Sharing out the kinetic energy in Li₂H₇¹²⁺ as a piece of the square lattice

Nuclei 1–9, of charges 1, 1, 3, 1, 1, 1, 3, 1, 1, are fixed in the xy plane at (0,1), (1,0), (1,1), (2,0), (2,1), (2,2), (3,1), (3,2) and (4,1), in units of 0.5. An electron in ℝ³, at distances r₁, …, r₉ from them, has H = −½Δ − 1/r₁ − 1/r₂ − 3/r₃ − 1/r₄ − 1/r₅ − 1/r₆ − 3/r₇ − 1/r₈ − 1/r₉ in atomic units. How well do fragments of fewer than 9 nuclei bound its ground energy E from below?

Bounds are rounded outwards (lower ones down, upper ones up). Gaps, and the percentages of them closed, come from the printed bounds.

The point group C₂h makes the sites within {1,9}, {2,8}, {3,7} and {4,6} equivalent. The distances are
site | to 1,9 | to 2,8 | to 3,7 | to 4,6 | to 5
1 | 2 | 0.707, 1.58 | 0.5, 1.5 | 1.12 (×2) | 1
2 | 0.707, 1.58 | 1.41 | 0.5, 1.12 | 0.5, 1.12 | 0.707
3 | 0.5, 1.5 | 0.5, 1.12 | 1 | 0.707 (×2) | 0.5
4 | 1.12 (×2) | 0.5, 1.12 | 0.707 (×2) | 1 | 0.5
5 | 1 (×2) | 0.707 (×2) | 0.5 (×2) | 0.5 (×2) | –

If H is an average of Hamiltonians with charges on fewer sites, E is at least the average of their ground energies, since H's ground state is a trial state for each of these fragments. If each fragment's weight is shared among its images under C₂h, it's enough to match the total charges 2 on {1,9}, 2 on {2,8}, 6 on {3,7}, 2 on {4,6} and 1 on {5}. Single atoms do best with charge 13 each and the weights 2/13, 2/13, 6/13, 2/13 and 1/13, which gives E ≥ −84.5. For more sites, a search with linear programs picks weights, and charges in steps of 1. Beyond pairs it skips some sets of sites, favouring the most spread out. Pairs are certified in spheroidal coordinates, larger fragments by Birman–Schwinger.

With nearest-neighbour pairs:
−½Δ − 5/r₁ − 8/r₃ (sites 0.5 apart) ≥ −42.36, weight 2/5
−½Δ − 5/r₂ − 8/r₃ (sites 0.5 apart) ≥ −42.36, weight 7/20
−½Δ − 5/r₂ − 8/r₄ (sites 0.5 apart) ≥ −42.36, weight 1/20
−½Δ − 8/r₄ − 5/r₅ (sites 0.5 apart) ≥ −42.36, weight 1/5
The charges add up: (2/5)(5) = 2 on {1,9}; (7/20)(5) + (1/20)(5) = 2 on {2,8}; (2/5)(8) + (7/20)(8) = 6 on {3,7}; (1/20)(8) + (1/5)(8) = 2 on {4,6}; (1/5)(5) = 1 on {5}. So E ≥ −(2/5)(42.36) − (7/20)(42.36) − (1/20)(42.36) − (1/5)(42.36) ≥ −42.36.

With all pairs:
−½Δ − 7/r₁ − 7/r₅ (sites 1 apart) ≥ −31.78, weight 1/7
−½Δ − 6/r₁ − 6/r₇ (sites 1.5 apart) ≥ −22.05, weight 1/6
−½Δ − 6/r₂ − 6/r₈ (sites 1.41 apart) ≥ −22.31, weight 1/6
−½Δ − 7/r₃ − 7/r₇ (sites 1 apart) ≥ −31.78, weight 5/14
−½Δ − 6/r₄ − 6/r₆ (sites 1 apart) ≥ −24.44, weight 1/6
The charges add up: (1/7)(7) + (1/6)(6) = 2 on {1,9}; (1/6)(12) = 2 on {2,8}; (1/6)(6) + (5/14)(14) = 6 on {3,7}; (1/6)(12) = 2 on {4,6}; (1/7)(7) = 1 on {5}. So E ≥ −(1/7)(31.78) − (1/6)(22.05) − (1/6)(22.31) − (5/14)(31.78) − (1/6)(24.44) ≥ −27.36.

With triples:
−½Δ − 4/r₁ − 4/r₂ − 5/r₇ (sites 0.707, 1.5, 1.12 apart) ≥ −19.36, weight 5/96
−½Δ − 4/r₁ − 4/r₄ − 4/r₈ (sites 1.12, 1.58, 1.12 apart) ≥ −15.65, weight 5/48
−½Δ − 4/r₁ − 4/r₅ − 4/r₉ (sites 1, 2, 1 apart) ≥ −16.27, weight 11/64
−½Δ − 3/r₂ − 4/r₃ − 5/r₇ (sites 0.5, 1.12, 1 apart) ≥ −20.11, weight 19/96
−½Δ − 5/r₂ − 4/r₅ − 5/r₈ (sites 0.707, 1.41, 0.707 apart) ≥ −23.59, weight 5/64
−½Δ − 5/r₃ − 4/r₄ − 5/r₇ (sites 0.707, 1, 0.707 apart) ≥ −25.12, weight 19/48
The charges add up: (5/96)(4) + (5/48)(4) + (11/64)(8) = 2 on {1,9}; (5/96)(4) + (5/48)(4) + (19/96)(3) + (5/64)(10) = 2 on {2,8}; (5/96)(5) + (19/96)(9) + (19/48)(10) = 6 on {3,7}; (5/48)(4) + (19/48)(4) = 2 on {4,6}; (11/64)(4) + (5/64)(4) = 1 on {5}. So E ≥ −(5/96)(19.36) − (5/48)(15.65) − (11/64)(16.27) − (19/96)(20.11) − (5/64)(23.59) − (19/48)(25.12) ≥ −21.21.

With quadruples:
−½Δ − 4/r₁ − 3/r₂ − 4/r₅ − 4/r₈ (sites 0.707, 1, 1.58, 0.707, 1.41, 0.707 apart) ≥ −22.48, weight 1/4
−½Δ − 1/r₁ − 4/r₃ − 2/r₄ − 4/r₇ (sites 0.5, 1.12, 1.5, 0.707, 1, 0.707 apart) ≥ −17.38, weight 1/24
−½Δ − 1/r₁ − 4/r₃ − 3/r₄ − 4/r₇ ≥ −19.28, weight 11/24
−½Δ − 3/r₁ − 3/r₃ − 3/r₄ − 4/r₇ ≥ −19.39, weight 1/8
−½Δ − 3/r₁ − 4/r₃ − 4/r₄ − 5/r₇ ≥ −26.20, weight 1/24
−½Δ − 3/r₂ − 4/r₃ − 5/r₇ (sites 0.5, 1.12, 1 apart) ≥ −20.11, weight 1/12
The charges add up: (1/4)(4) + (1/24)(1) + (11/24)(1) + (1/8)(3) + (1/24)(3) = 2 on {1,9}; (1/4)(7) + (1/12)(3) = 2 on {2,8}; (1/24)(8) + (11/24)(8) + (1/8)(7) + (1/24)(9) + (1/12)(9) = 6 on {3,7}; (1/24)(2) + (11/24)(3) + (1/8)(3) + (1/24)(4) = 2 on {4,6}; (1/4)(4) = 1 on {5}. So E ≥ −(1/4)(22.48) − (1/24)(17.38) − (11/24)(19.28) − (1/8)(19.39) − (1/24)(26.20) − (1/12)(20.11) ≥ −20.38.

All 9 nuclei together, with 11 Sturmian shells each, give −18.881 ≤ E ≤ −18.836 in 2.8 s. Gaps are measured from −18.836.
fragments | site sets tried | lower | gap/(−E) | previous gap closed | added time
atoms | 5 | −84.5 | 349% | – | –
nearest-neighbour pairs | 5 | −42.36 | 125% | 64% | 0.3 s
all pairs | 18 | −27.36 | 45% | 64% | 1.6 s
triples | 17 | −21.21 | 13% | 72% | 21 s
quadruples | 15 | −20.38 | 8.2% | 35% | 38 s

By weight, the chosen pairs are 1.15 apart, against 0.922 over all 36 pairs. Searching again without one pair and its equivalents takes −27.36 to −29.00 for {3,7}, −27.69 for {1,5}, −27.47 for {1,7}, −27.44 for {2,8} and −27.44 for {4,6}. The pair bound lets each fragment choose its own state, with these uncertified moments:
state | ⟨−½Δ⟩ | ⟨1/r⟩ at 1,9 | ⟨1/r⟩ at 2,8 | ⟨1/r⟩ at 3,7 | ⟨1/r⟩ at 4,6 | ⟨1/r⟩ at 5
{1,5}, charges 7, 7 | 23.3 | 3.93 | – | – | – | 3.93
{1,7}, charges 6, 6 | 17.8 | 3.32 | – | 3.32 | – | –
{2,8}, charges 6, 6 | 17.6 | – | 3.33 | – | – | –
{3,7}, charges 7, 7 | 23.3 | – | – | 3.93 | – | –
{4,6}, charges 6, 6 | 16.5 | – | – | – | 3.41 | –
all 9 | 5.3 | 1.12 | 1.46 | 2.18 | 1.69 | 2.55
On average they pay 20.3 of kinetic energy for 47.7 of attraction, where the real state pays 5.3 for 24.1.